A bulk exciton with Rashba coupling in both bands

In effective atomic units, H = ½p² + 0.75(σ_xp_y − σ_yp_x) + 0.1(τ_xp_y − τ_yp_x) − 1/r describes the relative motion at zero total momentum, with Pauli matrices σ and τ for the two carriers and no exchange. Enclose E, the lowest level with J_z = L_z + (σ_z + τ_z)/2 = 1 and odd parity in z, in the 3D continuum.

Bounds are rounded outwards (lower ones down, upper ones up). Gaps and percentages come from the printed numbers.

Without the attraction, H₀ has the lowest band ½p² − √((0.85p_y)² + (0.85p_x)²). Its minimum is at |p| = 0.85, where the energy is E₀ = −0.85²/2 = −0.36125.

Absorbing the coupling into a matrix gauge field costs at most (0.7225 + 0.7225)/2, so the diamagnetic inequality in z > 0 gives E ≥ −0.125 − 0.7225 = −0.8475. Giving 0.185p² to the attraction puts its lowest level in this sector, n = 2, at −0.125/0.37. Then the band of H₀ − 0.185p² starts at −0.85²/1.26 = −289/504. Together, E ≥ −0.9113. From above, the trial function r e^(−λr) with nℓ, m, spin = 2p, 0, ↑↑ has ⟨H⟩ = 0.5λ² − 0.5λ, and λ = 0.5 gives E ≤ −0.125.

To prove E ≥ ε, show that H − ε has no negative eigenvalue. For a share t of the kinetic energy, write H − ε = [t(p² + λ²)/2 − 1/r] + W. The bracket is diagonal in the Sturmians, which are Coulomb functions with the common exponent λ and ⟨1/r⟩ = 1. Its entries are tλn − 1, with n = radial nodes + ℓ + 1, so only the first few are negative. If W ≥ 0, then W ≥ WP(PWP)⁻¹PW for any projector P (Aronszajn), and with P on a few Sturmians that leaves a finite matrix. For one function φ, with w = ⟨s, Wφ⟩ on each Sturmian s, the determinant changes sign, so that one negative eigenvalue is lifted, if ⟨φ, Wφ⟩ + Σw²/(tλn − 1) < 0. Sturmians left out of a table have w = 0.

Take t = 0.31, λ = 1.2 and ε = −0.77. Then the band of H₀ − 0.155p² starts at −0.85²/1.38 = −289/552. That is at least ε + tλ²/2 = −0.5468, so W ≥ 0. For the single Sturmian φ with nℓ, m, spin = 2p, 0, ↑↑,
  Wφ = [1.656/r + 0.05 + 0.75(σ_xp_y − σ_yp_x) + 0.1(τ_xp_y − τ_yp_x)]φ.
The table has each operator's element between s and φ at λ = 1. By scaling, w is their sum with the weights 0.05/1.2 ≈ 0.041667, 0.75 and 0.1, plus 1.656 for s = φ.
s (nℓ, m, spin) | overlap | σ_xp_y − σ_yp_x | τ_xp_y − τ_yp_x | w | tλn − 1 | w²/(tλn − 1)
2p, 0, ↑↑ | 2 | 0 | 0 | 1.7393 | −0.256 | −11.817
3p, 0, ↑↑ | −1 | 0 | 0 | −0.041667 | 0.116 | 0.0150
3d, 1, ↑↓ | 0 | 0 | −√2 | −0.14142 | 0.116 | 0.17241
3d, 1, ↓↑ | 0 | −√2 | 0 | −1.0607 | 0.116 | 9.6990
The last column and ⟨φ, Wφ⟩ = 1.7393 add up to −0.19 < 0. That lifts the bracket's only negative entry, so E ≥ −0.77.

Now P takes all Sturmians with n ≤ N. The upper bound is Rayleigh–Ritz's in the same shells, with its own λ, and both are checked in interval arithmetic.
N | functions | λ | t | lower | upper | gap/binding | seconds, given λ
2 | 1 | 1.2 | 0.31 | −0.77 | −0.12 | 3.9 | 0.007
3 | 4 | 1.1 | 0.27 | −0.66 | −0.37 | 1.7 | 0.008
4 | 9 | 1.1 | 0.23 | −0.609 | −0.454 | 0.92 | 0.008
6 | 25 | 1.1 | 0.18 | −0.553 | −0.513 | 0.24 | 0.009
8 | 49 | 1.1 | 0.165 | −0.5335 | −0.5260 | 0.045 | 0.02
11 | 100 | 1.1 | 0.16 | −0.52923 | −0.52878 | 0.0027 | 0.02
15 | 196 | 1.1 | 0.16 | −0.5289875 | −0.5289802 | 4.4e-5 | 0.04
21 | 400 | 1.1 | 0.16 | −0.528983957 | −0.528983946 | 6.6e-8 | 0.2
The binding energy obeys 0.167733946 ≤ E₀ − E ≤ 0.167733957, and relative gaps use its lower end. The earlier lower bounds fall short of the best upper one by 190% (diamagnetic inequality), 228% (shared kinetic energy) and 144% (one-function projection).

Perturbation theory from −1/8 adds −0.5725 (ℓ = 2) at second order. Its total, −0.698, is below the best lower bound by 101% of the binding energy.

Keeping only the lowest angular momenta, at N = 15 and the same λ, with t searched afresh:
max ℓ | its weight in ψ at N = 21 (uncertified) | lower | upper
1 | 0.1697 | −0.76 | −0.12
2 | 0.3167 | −0.66 | −0.37
3 | 0.2515 | −0.609 | −0.465
4 | 0.1352 | −0.573 | −0.499
5 | 0.0734 | −0.550 | −0.517

The best Ritz function's moments (uncertified), with the first trial's in brackets, are ⟨1/r⟩ ≈ 0.299 (0.250), ⟨r⟩ ≈ 4.12 (5.00), ⟨σ_xp_y − σ_yp_x⟩ ≈ −0.897 (0), ⟨τ_xp_y − τ_yp_x⟩ ≈ −0.861 (0), ⟨σ_z⟩ ≈ 0.0462 (1.00) and ⟨σ·τ⟩ ≈ 0.968 (1.00).

Other levels, bounded the same way:
sector | level | lower | upper | level − E ≥ | ≤
J_z = 0, even mirror parity, even in z | 1 | −1.04546 | −1.04545 | −0.51648 | −0.51646
J_z = 0, odd mirror parity, even in z | 1 | −0.84128 | −0.84127 | −0.31230 | −0.31228
J_z = 1, even in z | 1 | −0.96764 | −0.96763 | −0.43866 | −0.43864

The sector's lowest level of H + g(σ_xp_y − σ_yp_x) is concave in g, and its slope is the mean ⟨σ_xp_y − σ_yp_x⟩. So the chords between lower bounds at ±g and E ≤ −0.528983946 enclose that mean.
g | lower at g | lower at −g | mean ≥ | ≤
0.2 | −0.727380306 | −0.368302400 | −1.00 | −0.80
0.02 | −0.547116497 | −0.511228607 | −0.907 | −0.887
0.002 | −0.530780227 | −0.527191459 | −0.8982 | −0.8962